Making a bootstrap see the offset charge of three capacitively coupled Josephson junctions

Superconducting islands 1, 2 and 3 and the ground, 0, are joined by the junctions 1–0, 1–2 and 3–0 (area 0.75). A junction of the default area, 1, has capacitance C and Josephson energy 1, in units of e²/2C. A further capacitance C joins each of 1–2 and 2–3. H = 4(n − g)ᵀc⁻¹(n − g) + V, where c is the capacitance matrix in units of C, nⱼ = −i ∂/∂φⱼ counts Cooper pairs, with no cut-off, the offset charges are g = (0.1, 0.75, 0.25), and
  V = −cos φ₁ − 0.75 cos φ₃ − cos(φ₁ − φ₂).
Bound the ground energy E₀.

Bounds, including those on the charging energy, ε and the shift, are rounded outwards (lower ones down, upper ones up). Gaps and percentages come from the printed numbers.

Here c = [3, −2, 0; −2, 3, −1; 0, −1, 1.75], so the charging energy at g = 0 is (68n₁² + 112n₁n₂ + 64n₁n₃ + 84n₂² + 96n₂n₃ + 80n₃²)/23. With the offsets it is (6800n₁² + 11200n₁n₂ + 6400n₁n₃ + 8400n₂² + 9600n₂n₃ + 8000n₃² − 11360n₁ − 16120n₂ − 11840n₃ + 8093)/2300. With uⱼ = exp(iφⱼ), n − g has the same commutators as n, so squares alone can't prove more than the ground energy at g = 0. But charges are integers, which makes each of these products P nonnegative:
  n₁(n₁ − 1), n₂(n₂ − 1), n₃(n₃ − 1), (n₁ + n₂)(n₁ + n₂ − 1), (n₁ + n₃)(n₁ + n₃ − 1), (n₂ + n₃ − 1)(n₂ + n₃ − 2), (n₁ − n₃)(n₁ − n₃ + 1), (n₁ − n₂)(n₁ − n₂ + 1), (n₂ − n₃)(n₂ − n₃ − 1), (n₁ + n₂ + n₃ − 1)(n₁ + n₂ + n₃ − 2)

Subtracting
  0.9n₃(n₃ − 1)
leaves the charging energy (6800n₁² + 11200n₁n₂ + 6400n₁n₃ + 8400n₂² + 9600n₂n₃ + 5930n₃² − 11360n₁ − 16120n₂ − 9770n₃ + 8093)/2300, which is at least 0.1322 for all real n. Its offset can only raise the energy, so E₀ ≥ 0.1322 + min ε, where ε is the local energy of any exp F under (680n₁² + 1120n₁n₂ + 640n₁n₃ + 840n₂² + 960n₂n₃ + 593n₃²)/230 + V. Take
  F = 0.26 cos φ₁ + 0.21 cos φ₃ + 0.41 cos(φ₁ − φ₂)
  ∂₁F = −0.26 sin φ₁ − 0.41 sin(φ₁ − φ₂)
  ∂₂F = 0.41 sin(φ₁ − φ₂)
  ∂₃F = −0.21 sin φ₃
  ε = (−1393593 − 1064000 cos φ₁ − 255840 cos φ₂ − 959400 cos φ₃ + 459680 cos 2φ₁ + 349440 cos(φ₁ + φ₃) − 349440 cos(φ₁ − φ₃) − 1320000 cos(φ₁ − φ₂) + 261513 cos 2φ₃ + 255840 cos(2φ₁ − φ₂) − 275520 cos(φ₁ − φ₂ + φ₃) + 275520 cos(φ₁ − φ₂ − φ₃) + 672400 cos(2φ₁ − 2φ₂))/4600000
A sum of squares proves ε ≥ −0.95, so E₀ ≥ −0.8178. On the charge states (−1, 1, 0), (−1, 2, 0), (0, 1, 0), (0, 1, 1), (1, 0, 0), (1, 1, 0),
  H = [7333/2300, 0, −0.5, 0, 0, 0; 0, 5213/2300, −0.5, 0, 0, 0; −0.5, −0.5, 373/2300, −0.375, −0.5, −0.5; 0, 0, −0.375, 6133/2300, 0, 0; 0, 0, −0.5, 0, 3533/2300, 0; 0, 0, −0.5, 0, 0, 7013/2300],
and the vector (0.14, 0.2, 1, 0.13, 0.28, 0.15) gives E₀ ≤ −0.27.

Level L imposes ⟨O†O⟩ ≥ 0 on products of up to L of V's exponentials, or up to L − 1 and one charge, and ⟨O†PO⟩ ≥ 0 on products of up to L − 1. The duals are checked exactly. The gap is the distance to the best upper bound, relative to the shift E₀(g) − E₀(0) ≈ 0.144.

L | free moments | lower bound without P | with P | gap | seconds
1 | 30 | −0.80 | −0.72 | 2.5 | 0.07
2 | 238 | −0.5142 | −0.3764 | 0.15 | 3

A trial state with all |nⱼ| ≤ 9 gives E₀ ≤ −0.355. At g = 0, the last bound without P and a similar trial state put E₀(0) in [−0.5142, −0.5001], so the shift lies in [0.1237, 0.1592]. At level 2 the heaviest term with P is about 0.90 O†PO, with P = n₃(n₃ − 1) and O ≈ 1 − 0.1u₁ − 0.1u₃⁻¹ + 0.1u₁⁻¹ + 0.1u₁u₂⁻¹ − 0.1u₁⁻¹u₂, rounded to tenths and without any smaller terms.

kept at level 2 (selected cases) | lower bound | part of the full gain
no P | −0.5142 | 0%
only ⟨P⟩ ≥ 0 | −0.4157 | 71.5%
only single islands' P | −0.3765 | 99.93%
only P = n₁(n₁ − 1) | −0.5109 | 2.4%
only P = n₂(n₂ − 1) | −0.4712 | 31.2%
only P = n₃(n₃ − 1) | −0.3861 | 93.0%
only P = (n₁ + n₂)(n₁ + n₂ − 1) | −0.4786 | 25.8%
only P = (n₁ + n₃)(n₁ + n₃ − 1) | −0.4799 | 24.9%
only P = (n₂ + n₃ − 1)(n₂ + n₃ − 2) | −0.5142 | 0%
only P = (n₁ + n₂ + n₃ − 1)(n₁ + n₂ + n₃ − 2) | −0.4989 | 11.1%
everything | −0.3764 | 100%

The last optimum without P has ⟨n⟩ = g, and its least ⟨P⟩ is ⟨n₃(n₃ − 1)⟩ = −0.16, which no integer charge allows.

As the first offset varies, with the products P shifted to follow it:

g₁ | E₀, from level 2 and a trial state
0 | [−0.353, −0.331]
0.2 | [−0.360, −0.336]
0.4 | [−0.214, −0.184]
0.6 | [−0.067, −0.031]
0.8 | [−0.198, −0.169]